Bounds on the magnetization curve of the mixed-spin (1, 1/2) Heisenberg antiferromagnet on the triangle-decorated body-centred cubic lattice, J = (1, 1/2)

Spins 1 (A sites) and 1/2 (B sites) sit on the infinite body-centred cubic lattice with an extra site joined to both ends of every bond. Its 3D cell has five sites (A, B1 to B4), and A(1,0,0) is A shifted by (1,0,0) cells. Each cell's twelve bonds form two symmetry classes:
class 1, J₁ = 1: A–A(1,0,0), A–A(0,1,0), A–A(0,0,1), A–A(1,1,1) (original bonds, making a connected net)
class 2, J₂ = 1/2: A–B1, A–B1(0,0,−1), A–B2, A–B2(1,0,0), A–B3, A–B3(−1,−1,−1), A–B4, A–B4(0,1,0) (making a connected net)
H = Σ J Sᵢ·Sⱼ − h Σ Sᶻᵢ counts each bond once, with ħ = 1. Bound the ground-state energy per site e at every h ≥ 0, and the field h* at which all spins become polarized.

Decimal bounds and ranges are rounded outwards (lower ends down, upper ends up), the cone's coefficient of sin²θ up and its highest h down. Gaps and the trial energy's size come from the rounded bounds.

Let c₁, c₂ be the mean of ⟨S·S⟩ over each class, and m that of ⟨Sᶻ⟩, which by site letter is m = (1/5)m(A) + (4/5)m(B). Then e = (4/5)c₁ + (4/5)c₂ − hm. A piece with total spin T has Tᶻ ≤ T, so any rising line under its levels, plotted against T, is an operator inequality in Tᶻ. Averaged over the piece's symmetry copies, it holds for these means in any state. S₁, S₂, … are a piece's spins as listed, and a sum of spins shares its letter with its quantum number.

The bond A–A(1,0,0) has levels −2, −1, 1 at T = 0, 1, 2, so c₁ ≥ max[−2, 2m(A) − 2, 4m(A) − 3].
The bond B1–A has levels −1, 1/2 at T = 1/2, 3/2, so c₂ ≥ max[−1, (3/2)m(A) + (3/2)m(B) − 7/4].
(a) On the triangle {B1, A, A(0,0,1)}, T = S₁+S₂+S₃ gives S₁·S₂ + S₁·S₃ + S₂·S₃ = (1/2)T(T+1) − 19/8. Its lowest level for each T is −2, −1/2, 2 at T = 1/2, 3/2, 5/2, and Tᶻ averages to 2m(A) + m(B). So
  c₁ + 2c₂ ≥ max[−2, 3m(A) + (3/2)m(B) − 11/4, 5m(A) + (5/2)m(B) − 17/4].
(b) On the eight-arm star {A, A(1,0,0), A(−1,0,0), A(0,1,0), A(0,−1,0), A(0,0,1), A(0,0,−1), A(1,1,1), A(−1,−1,−1)}, K = S₂+…+S₉ and T = S₁+K give S₁·K = (1/2)T(T+1) − (1/2)K(K+1) − 1. Its lowest level for each T is −2, −3, −4, −5, −6, −7, −8, −9, −1, 8 at T = 0, 1, 2, 3, 4, 5, 6, 7, 8, 9, and Tᶻ averages to 9m(A). So
  8c₁ ≥ max[−9, 72m(A) − 65, 81m(A) − 73].

Minimizing e under these, with c₁ ≤ 1, c₂ ≤ 1/2, |m(A)| ≤ 1 and |m(B)| ≤ 1/2, gives a broken line:
h | optimal c₁, c₂ | optimal m(A), m(B) | e ≥
0 to 6 | −9/8, −7/16 | 0, 1/2 | −5/4 − (2/5)h
6 to 10 | −9/8, 7/32 | 7/16, 1/2 | −29/40 − (39/80)h
10 to 18 | −1, 1/4 | 1/2, 1/2 | −3/5 − (1/2)h
above 18 | 1, 1/2 | 1, 1/2 | 6/5 − (3/5)h
As e is concave in h, and its slope is at least −3/5, only the corners need proof, each by a positive combination of the inequalities:
  h = 0: e = (2/5)(c₁ + 2c₂) + (2/5)c₁ ≥ −4/5 − 9/20 = −5/4
  h = 6: e = (21/5)(−m(B)) + (1/5)(2c₁ + 4c₂ − 6m(A) − 3m(B)) + (2/5)c₁ ≥ −21/10 − 11/10 − 9/20 = −73/20
  h = 10: e = (37/5)(−m(B)) + (2/5)(c₁ − 2m(A)) + (1/5)(2c₁ + 4c₂ − 6m(A) − 3m(B)) ≥ −37/10 − 4/5 − 11/10 = −28/5
  h = 18: e = (67/5)(−m(B)) + (2/5)(c₁ − 4m(A)) + (1/5)(2c₁ + 4c₂ − 10m(A) − 5m(B)) ≥ −67/10 − 6/5 − 17/10 = −48/5

Trial states give upper bounds. In the cone state the spins have azimuth 0° at A, 105° at B1, 105° at B2, 105° at B3, 270° at B4, advancing by 165°, 195° and 195° per cell along the axes, and one polar angle θ. So e ≤ −0.8245 sin²θ + (6/5) cos²θ − (3/5)h cos θ, which is least at cos θ ≈ 0.1482 h, up to 1.
State 1 has all spins up: c₁ = 1, c₂ = 1/2 and m = 3/5, so e ≤ 6/5 − (3/5)h.

The pieces are added one at a time below. Gaps are relative to 0.824, the size of the trial energy at h = 0. The last column is what the inequalities allow once e is at most the trial energy, before that is rounded.
h | e ≥ from bonds | with (a) | with (b) | e ≤ | gap | m over its saturated value
0 | −2.400 | −1.600 | −1.250 | −0.824 (cone) | 52% | ≤ 0.79
5 | −4.400 | −3.600 | −3.250 | −1.935 (cone) | 160% | 0.22 to 0.99
10 | −6.400 | −5.600 | −5.600 | −4.800 (state 1) | 97% | 0.59 to 1.00
15 | −8.500 | −8.100 | −8.100 | −7.800 (state 1) | 36% | 0.76 to 1.00

Above h = 18 the lower bound equals the polarized state's energy, so h* ≤ 18. The cone is lower than that state up to h = 6.748. Small tilts εu, with u = 1, 0, 0, 0, 0 on A, B1, B2, B3, B4 and reversed with each step along the first, second or third axis, do better. As Σ(uᵢ − uⱼ)² is 16 and 8 by class, they change a cell's energy by ε²/2 times hΣSᵢuᵢ² − ΣJSᵢSⱼ(uᵢ − uⱼ)² = h − 18, which is negative for h < 18. So h* = 18 exactly.